Is there a gap in a qubit chain with the moves 0111 ↔ 1101 and 1011 ↔ 1110?

Each site of an infinite chain has the states |0⟩, |1⟩, and H = Σhᵢ, where hᵢ acts on 4 consecutive sites as P₁ + P₂, with orthogonal projectors on
P₁: |0111⟩ − 2|1101⟩
P₂: 2|1011⟩ − |1110⟩
Bound Δ, the infimum of the positive spectrum over all finite defects and domain walls between zero-energy states.

Lower bounds on the levels εₘ are rounded down.

The moves conserve the count N(1). Up to period 3, the repeating patterns on which no term acts are 0, 1, 01 and 001.

On 5 sites, h₁+h₂ splits the strings on which it acts into connected classes:
00111 01101 (and 1 more with this spectrum): [[1,−2], [−2,4]]/5, eigenvalues 0, 1
01011 01110 11010: [[4,−2,0], [−2,2,−2], [0,−2,4]]/5, eigenvalues 0, 4/5, 6/5
01111 11011 11110: [[1,−2,0], [−2,8,−2], [0,−2,1]]/5, eigenvalues 0, 1/5, 9/5
10111 11101: [[5,−4], [−4,5]]/5, eigenvalues 1/5, 9/5

On 7 sites, h₁+h₂+h₃+h₄ has these lowest classes:
0001111 0011011 0011110 0110110 0111100 1101100 1111000: [[1,−2,0,0,0,0,0], [−2,8,−2,0,0,0,0], [0,−2,2,−2,0,0,0], [0,0,−2,8,−2,0,0], [0,0,0,−2,2,−2,0], [0,0,0,0,−2,8,−2], [0,0,0,0,0,−2,1]]/5, characteristic polynomial x(125x³ − 275x² + 90x − 4)(125x³ − 475x² + 490x − 76), eigenvalues 0, 0.0527, 0.188, 0.335, 1.67, …
0011111 0110111 0111101 1100111 1101101 1111001 (and 1 more with this spectrum): [[1,−2,0,0,0,0], [−2,9,−4,0,0,0], [0,−4,6,0,−2,0], [0,0,0,1,−2,0], [0,0,−2,−2,12,−2], [0,0,0,0,−2,1]]/5, characteristic polynomial (5x − 1)(3125x⁵ − 18125x⁴ + 32125x³ − 16775x² + 1590x − 36), eigenvalues 0.0342, 0.0791, 1/5, 0.688, …
0111111 1101111 1111011 1111110: [[1,−2,0,0], [−2,9,−4,0], [0,−4,9,−2], [0,0,−2,1]]/5, characteristic polynomial (25x² − 30x + 1)(25x² − 70x + 9), eigenvalues (3 − 2√2)/5, (7 − 2√10)/5, (3 + 2√2)/5, (7 + 2√10)/5

Lower bounds. Let εₘ be the least nonzero level of m consecutive terms with open ends. Terms more than 3 apart commute, so their products are ≥ 0, and ‖h‖ ≤ 1. Squaring the block and adding its translates, as Knabe did, then gives Δ ≥ (mεₘ − 3²)/(m − 3), which no length below makes positive. A semidefinite program also looks for a γ for which H² − γH splits into positive m-term pieces and positive distant products, so Δ ≥ γ.
m | largest matrix | εₘ ≥ | in the class of | unknowns in the program | γ | seconds
4 | 7 | 0.0341 | 0011111 | 45 | fails (≈ −1.1) | 0.04
5 | 10 | 0.0219 | 00011111 | 153 | fails (≈ −0.49) | 0.08
6 | 20 | 0.0133 | 000011111 | 476 | fails (≈ −0.22) | 0.2
7 | 34 | 0.00865 | 0000011111 | – | not run | 0.06
8 | 52 | 0.00598 | 00000011111 | – | not run | 0.1
9 | 74 | 0.00436 | 000000011111 | – | not run | 0.2

Upper bounds. H maps a finite defect in such patterns only to other shapes and positions of it, and any positive level among these is at least Δ (z is the Bloch phase per step, tried at ±1). A search of hundreds of defects for low levels gave these examples:
- …000 111 000…, …000 1101 000… and …000 1011 000… form a closed class, which stays in place. On it 5H = [[2,−2,−2], [−2,4,0], [−2,0,4]]. Here there is 1 zero mode, and the next level is 4/5.
- …111 0 111… only hops, in steps of 2. On it 5H = 10 − 4z − 4z⁻¹. At z = 1 this is 2/5.
- …000 1111 000… and …000 11011 000… form a closed class, which travels in steps of 1. On it 5H = [[2,−2−2z⁻¹], [−2−2z,8]]. Its rank is 1 at z = 1, with null vector (2, 1), but 2 at z = −1. So a band rises continuously from zero, as about 0.080 times the squared change in wave number.

Hence Δ = 0, and no block of any length could give a positive bound.